⁸⁸Zr in the p1/2–g9/2 shell model with a Gaussian force

⁸⁸Zr is modelled as two protons and ten neutrons outside an inert ⁷⁶Sr core, in the finite basis of the orbits 1p1/2 and 0g9/2 at ε = 0 and 0.9 MeV. They interact only through the force v exp(−r₁₂²/(0.6 b)²), for oscillator orbitals of length b, with v = −60, −60, 12 and 12 MeV in triplet-even, singlet-even, triplet-odd and singlet-odd states. Bound the ground-state energy E, the lowest of 338 levels.

Bounds are rounded outwards (lower ones down, upper ones up). Gaps come from the printed numbers, and each set of other percentages is rounded to sum to 100%.

Diagonal elements of the interaction V, in MeV:
p1/2–p1/2, J = 0, 1: −0.59, −0.82
p1/2–g9/2, J = 4, 5: −0.63, −0.38 (T = 0) and 0.04, −0.30 (T = 1)
g9/2–g9/2, J = 0…9: −1.45, −0.73, −0.39, −0.40, −0.20, −0.34, −0.13, −0.43, −0.08, −0.99
Between J = 0 pairs in p1/2, g9/2, V ≈ [−0.59, −0.52; −0.52, −1.45].

Average over all determinants of protons (p1/2)², neutrons (p1/2)² (g9/2)⁸. Pair counts times means of the unrounded V, isospin 0 then 1, are 3·(−0.818) + 3·(−0.595) for p1/2–p1/2, 8·(−0.494) + 24·(−0.143) for p1/2–g9/2 and 28·(−0.182) for g9/2–g9/2. With Σε = 7.2, this centroid gives E ≤ −9.51.

H is the sum over 66 pairs of V + (ε₁ + ε₂)/11, whose lowest eigenvalues, with their (J, T), are at least −1.566 (0⁺, 1), −1.000 (1⁺, 0), −0.828 (9⁺, 0) and −0.553 (4⁻, 0). So E ≥ 66·(−1.566) ≥ −103.36. By Yang's bound one pair state holds at most 12·14/(2·24) = 7/2 pairs, so filling the multiplets gives E ≥ (21/2)·(−1.566) + (21/2)·(−1.000) + 45·(−0.828) ≥ −64.21.

Minimizing ⟨H⟩ over two-body density matrices that obey necessary conditions gives a lower bound. Coupled to good angular momentum, the matrix has 18 entries, with ⟨T²⟩ ≥ 20. D, Q and G require ⟨O†O⟩ ≥ 0 for O = aa, a†a† and a†a, and T1 and T2 require ⟨O†O + OO†⟩ ≥ 0 for a†a†a† and a†a†a, in blocks labelled by the rank, parity and isospin of O. Where a row's optimum clearly violates a block not yet imposed, one is named. The last row gives up isospin averaging, to fix exactly Z = 2 valence protons.
conditions | blocks, largest size | E ≥ | gap | violated eigenvalue | time
D | 14, 2 | −103.346 | 5689% | G(1⁺, 0): −6.7 | 9 ms
DQ | 28, 2 | −102.924 | 5663% | G(1⁺, 0): −5.0 | 20 ms
DG | 38, 2 | −13.562 | 150% | Q(5⁻, 0): −0.025 | 20 ms
DQG | 52, 2 | −13.523 | 148% | T2(5/2⁺, 1/2): −0.32 | 30 ms
+T1 | 93, 5 | −12.699 | 97% | T2(11/2⁺, 1/2): −0.17 | 60 ms
+T2 | 140, 16 | −11.416 | 18% | – | 0.1 s
+sharp Z | 156, 32 | −11.160 | 1.8% | – | 0.4 s
From above, Hartree–Fock (80 ms) gives −9.882 and diagonalization in the better parity sector (194 states, 40 ms) gives −11.131. So −11.160 ≤ E ≤ −11.131 MeV, with the lower bound from the +sharp Z row, whose own certificate isn't printed. Gaps to that upper bound are shares of 1.621 MeV, the trial state's gain below the centroid.

In the trial state, the DQG certificate's squares make up its gap of 2.392 MeV (G 90%, D 8%, Q 2%). Of its 24 G blocks, these matter most. Listed, from unrounded values, are the lowest eigenvalue at the DQ optimum, the MeV lost if the block is dropped, its squares' value in the trial state, and the main transitions in its leading square.
block | eigenvalue | loss | value | transitions
(1⁺, 0) | −5.00 | 2.5 | 0.003 | 74% g9/2→g9/2, 26% p1/2→p1/2
(5⁻, 0) | −5.00 | 1.3 | 0.24 | 74% g9/2→p1/2, 26% p1/2→g9/2
(1⁺, 1) | −1.33 | 1.2 | 1.78 | 87% g9/2→g9/2, 13% p1/2→p1/2
(3⁺, 0) | −5.00 | 0.80 | 0.002 | 100% g9/2→g9/2
(5⁺, 0) | −5.00 | 0.34 | 0.003 | 100% g9/2→g9/2
(7⁺, 0) | −5.00 | 0.29 | 0.01 | 100% g9/2→g9/2
(0⁺, 1) | 2.33 | 0.044 | 0.06 | 82% p1/2→p1/2, 18% g9/2→g9/2

The orbits' occupations (uncertified), and the number of pairs in the fullest J = 0 isotriplet, with I the total spin:
optimum | p1/2 | g9/2 | pairs | ⟨I²⟩
DQ | 2.00 | 10.00 | 66.00 | −2490.0
DQG | 2.52 | 9.48 | 2.52 | 0.0
+T1 | 2.78 | 9.22 | 2.55 | 12.9
+T2 | 3.56 | 8.44 | 2.86 | 0.8
Hartree–Fock | 4.00 | 8.00 | 3.00 | 9.0
diagonalization | 3.55 | 8.45 | 2.85 | 0

Neighbouring nuclei, with the same H, have these two lower bounds and upper bound:
nucleus | DQG | +T2, proton number fixed exactly | E ≤
⁸⁶Zr | −11.21 | −9.45 | −9.40
⁸⁷Zr | −12.38 | −10.30 | −9.50
⁸⁸Zr | −13.53 | −11.16 | −11.13
⁸⁹Zr | −14.17 | −11.32 | −11.27
Removing a neutron from ⁸⁸Zr changes E by 0.83 to 1.66 MeV. E(⁸⁷Zr) + E(⁸⁹Zr) − 2E(⁸⁸Zr) is between 0.64 and 1.55, so ⁸⁸Zr lies below its neighbours' mean.